Ising model on the edge-centred cubic lattice, with J₁, J₂ and J₃″

The infinite edge-centred cubic lattice consists of the integer points (x, y, z) with no odd coordinate (type A) or one (type B), with metric R² = x² + y² + z². Each site has a spin σ = ±1, and H = Σ J σᵢσⱼ, counting each pair once, with couplings labelled by symmetry class.

class | R² | example | pairs per site
1 | 1 | (0,0,0) to (1,0,0), A–B | 3/2
2 | 2 | (1,0,0) to (0,1,0), B–B | 3
3″ | 4 | (−1,0,0) to (1,0,0), B–B, a site at its midpoint | 3/4

Bound the ground-state energy per site, E₀, for (J₁, J₂, J₃″) = (3, 1, 2), (4, 1, 1), (−4, 2, 3) and (1, 1, −1).

With spatial averages C = ⟨σᵢσⱼ⟩, the energy per site is E = (3/2)J₁C₁ + 3J₂C₂ + (3/4)J₃″C₃″. An inequality that holds in every state of a small cluster can be averaged over all the cluster's symmetry images. That makes it a linear constraint on these moments in any configuration, periodic or not. Below, a, b, c, … are the values on a cluster's sites, in order, and brackets give the classes of their pairs. Each step adds a constraint that the last optimum violates, and minimizes E again. The steps were picked from a wider search, with the final certificate known.

For (3, 1, 2), E = (9/2)C₁ + 3C₂ + (3/2)C₃″. Term by term, E ≥ −9 at the moments (C₁, C₂, C₃″) = (−1, −1, −1).
On the right triangle a (0,0,0), b (1,0,0), c (0,1,0) [ab, ac in class 1; bc in 2], ⟨(a+b+c)²⟩ = 3 + 4C₁ + 2C₂ ≥ 1, as the sum is odd, so L₁ = 1 + 2C₁ + C₂ ≥ 0. It was −2 at the last optimum; now linear programming gives E ≥ −9/2 at (0, −1, −1).
On the equilateral triangle a (1,0,0), b (0,1,0), c (0,0,1) [all pairs in class 2], (a+b+c)² ≥ 1 gives L₂ = 1 + 3C₂ ≥ 0. It was −2; now E ≥ −4 at (−1/3, −1/3, −1).
On (−1,0,0), (0,0,0), (1,0,0) [ab, bc in 1; ac in 3″], (a+b+c)² ≥ 1 gives L₃ = 1 + 2C₁ + C₃″ ≥ 0. It was −2/3; now E ≥ −3 at (−1/3, −1/3, −1/3).
On the centred square a (0,−1,0), b (−1,0,0), c (0,0,0), d (1,0,0), e (0,1,0) [ac, bc, cd, ce in 1; ab, ad, be, de in 2; ae, bd in 3″], ⟨(a+b+c+d+e)²⟩ = 5 + 8C₁ + 8C₂ + 4C₃″ ≥ 1, so L₄ = 1 + 2C₁ + 2C₂ + C₃″ ≥ 0. It was −2/3; now E ≥ −9/4 at (−1/2, 0, 0).
On a (0,−1,0), b (−1,0,0), c (0,0,0), d (1,0,0), e (0,1,0), f (0,0,1) [ac, bc, cd, ce, cf in 1; ab, ad, af, be, bf, de, df, ef in 2; ae, bd in 3″], ⟨(a+b+2c+d+e+f)²⟩ = 9 + 20C₁ + 16C₂ + 4C₃″ ≥ 1, so L₅ = 2 + 5C₁ + 4C₂ + C₃″ ≥ 0. It was −1/2; now E ≥ −2 at (−1/3, 0, −1/3).
The certificate is E + 2 = (1/2)L₃ + (1/2)L₄ + (1/2)L₅, in which no term is negative. From above, a search of periodic cells suggests σ = −1 only at (0,0,0), (1,0,0), (0,1,0), (0,0,2), with periods (2,2,0), (2,0,2), (0,2,2) (8-site cell). Per cell 8 of 12, 12 of 24 and 4 of 6 pairs are antiparallel, which matches the optimum, so E₀ = −2.
Relative to the ordering energy (a uniformly random configuration’s energy minus this one’s), 2, the gap went 350%, 125%, 100%, 50%, 13%, 0, and dropping one constraint reopens it to 50% (L₃), 13% (L₄) or 13% (L₅). For general couplings the multipliers are (2J₁ − 6J₂ + J₃″)/4 on L₃, (3J₂ + 2J₃″ − 2J₁)/2 on L₄ and (J₁ − J₃″)/2 on L₅. Varying J₃″ alone, the proof holds for 3/2 ≤ J₃″ ≤ 3.

For (4, 1, 1), E = 6C₁ + 3C₂ + (3/4)C₃″. With L₁ to L₅, E ≥ −57/20 at (−3/5, 1/5, 1/5).
On the centred octahedron a (0,0,−1), b (0,−1,0), c (−1,0,0), d (0,0,0), e (1,0,0), f (0,1,0), g (0,0,1) [ad, bd, cd, de, df, dg in 1; ab, ac, ae, af, bc, be, bg, cf, cg, ef, eg, fg in 2; ag, bf, ce in 3″], ⟨(a+b+c+3d+e+f+g)²⟩ = 15 + 36C₁ + 24C₂ + 6C₃″ ≥ 1, so L₆ = 7 + 18C₁ + 12C₂ + 3C₃″ ≥ 0. It was −4/5; now E ≥ −11/4 at (−2/3, 1/3, 1/3).
The certificate is E + 11/4 = (3/2)L₁ + (3/8)L₃ + (1/8)L₆. Take σ = +1 only at (0,0,0), (0,0,1), (0,0,2), with periods (2,2,0), (2,0,2), (0,2,2) (8-site cell). Per cell 10 of 12, 8 of 24 and 2 of 6 pairs are antiparallel, which matches the optimum, so E₀ = −11/4.
Relative to the ordering energy, 11/4, the gap went 3.6%, 0, and dropping one constraint reopens it to 18% (L₁), 18% (L₃) or 3.6% (L₆). As C₃″ = 1/3 − 2L₁ + (1/2)L₃ + (1/6)L₆, any configuration within ε of E₀ has 1/3 − (4/3)ε ≤ C₃″ ≤ 1/3 + (4/3)ε.

For (−4, 2, 3), E = −6C₁ + 6C₂ + (9/4)C₃″. With L₁ to L₆, E ≥ −41/4 at (1, −1/3, −1).
On the sites of L₁, (b+c−a)² ≥ 1 gives L₇ = 1 − 2C₁ + C₂ ≥ 0. It was −4/3; now E ≥ −25/4 at (1/3, −1/3, −1).
On (−1,0,0), (1,0,0), (0,1,0) [ac, bc in 2; ab in 3″], (a+b+c)² ≥ 1 gives L₈ = 1 + 2C₂ + C₃″ ≥ 0. It was −2/3; now E ≥ −21/4 at (1/2, 0, −1).
On the sites of L₃, (a−b+c)² ≥ 1 gives L₉ = 1 − 2C₁ + C₃″ ≥ 0. It was −1; now E ≥ −19/4 at (1/3, −1/3, −1/3).
On the sites of L₅, ⟨(a+b−2c+d+e+f)²⟩ = 9 − 20C₁ + 16C₂ + 4C₃″ ≥ 1, so L₁₀ = 2 − 5C₁ + 4C₂ + C₃″ ≥ 0. It was −4/3; now E ≥ −93/28 at (1/7, −1/7, −5/7).
On the sites of L₆, ⟨(a+b+c−d+e+f+g)²⟩ = 7 − 12C₁ + 24C₂ + 6C₃″ ≥ 1, so L₁₁ = 1 − 2C₁ + 4C₂ + C₃″ ≥ 0. It was −4/7; now E ≥ −11/4 at (1/3, 0, −1/3).
The certificate is E + 11/4 = (3/4)L₉ + (1/2)L₁₀ + L₁₁. Take σ = −1 only at (0,1,0), (1,0,2), with periods (2,2,0), (2,0,2), (0,2,2) (8-site cell). Per cell 4 of 12, 12 of 24 and 4 of 6 pairs are antiparallel, which matches the optimum, so E₀ = −11/4.
Relative to the ordering energy, 11/4, the gap went 273%, 127%, 91%, 73%, 21%, 0, and dropping one constraint reopens it to 18% (L₉), 9.1% (L₁₀) or 21% (L₁₁). The simpler choice of σ = −1 only where z ≡ 1 mod 2 (4-site cell) has moments (1/3, −1/3, 1), so the certificate's nonzero term is L₉ = 4/3, and it lies (3/4)·(4/3) = 1 above the lower bound.

For (1, 1, −1), E = (3/2)C₁ + 3C₂ − (3/4)C₃″. With L₁ to L₁₁, E ≥ −9/4 at (−1/3, −1/3, 1).
The certificate is E + 9/4 = (3/4)L₁ + (3/4)L₂ + (3/4)(1 − C₃″). Take σ = −1 only where y + z ≡ 1 mod 2 (4-site cell). Per cell 4 of 6, 8 of 12 and 0 of 3 pairs are antiparallel, which matches the optimum, so E₀ = −9/4.
Relative to the ordering energy, 9/4, dropping one constraint reopens the gap to 19% (L₂). Dropping just L₁ costs nothing. For general couplings the multipliers are 3J₁/4 on L₁, (4J₂ − J₁)/4 on L₂ and −3J₃″/4 on (1 − C₃″). Varying J₃″ alone, the proof holds for J₃″ ≤ 0.

The searches whose results were kept took 0.5 s.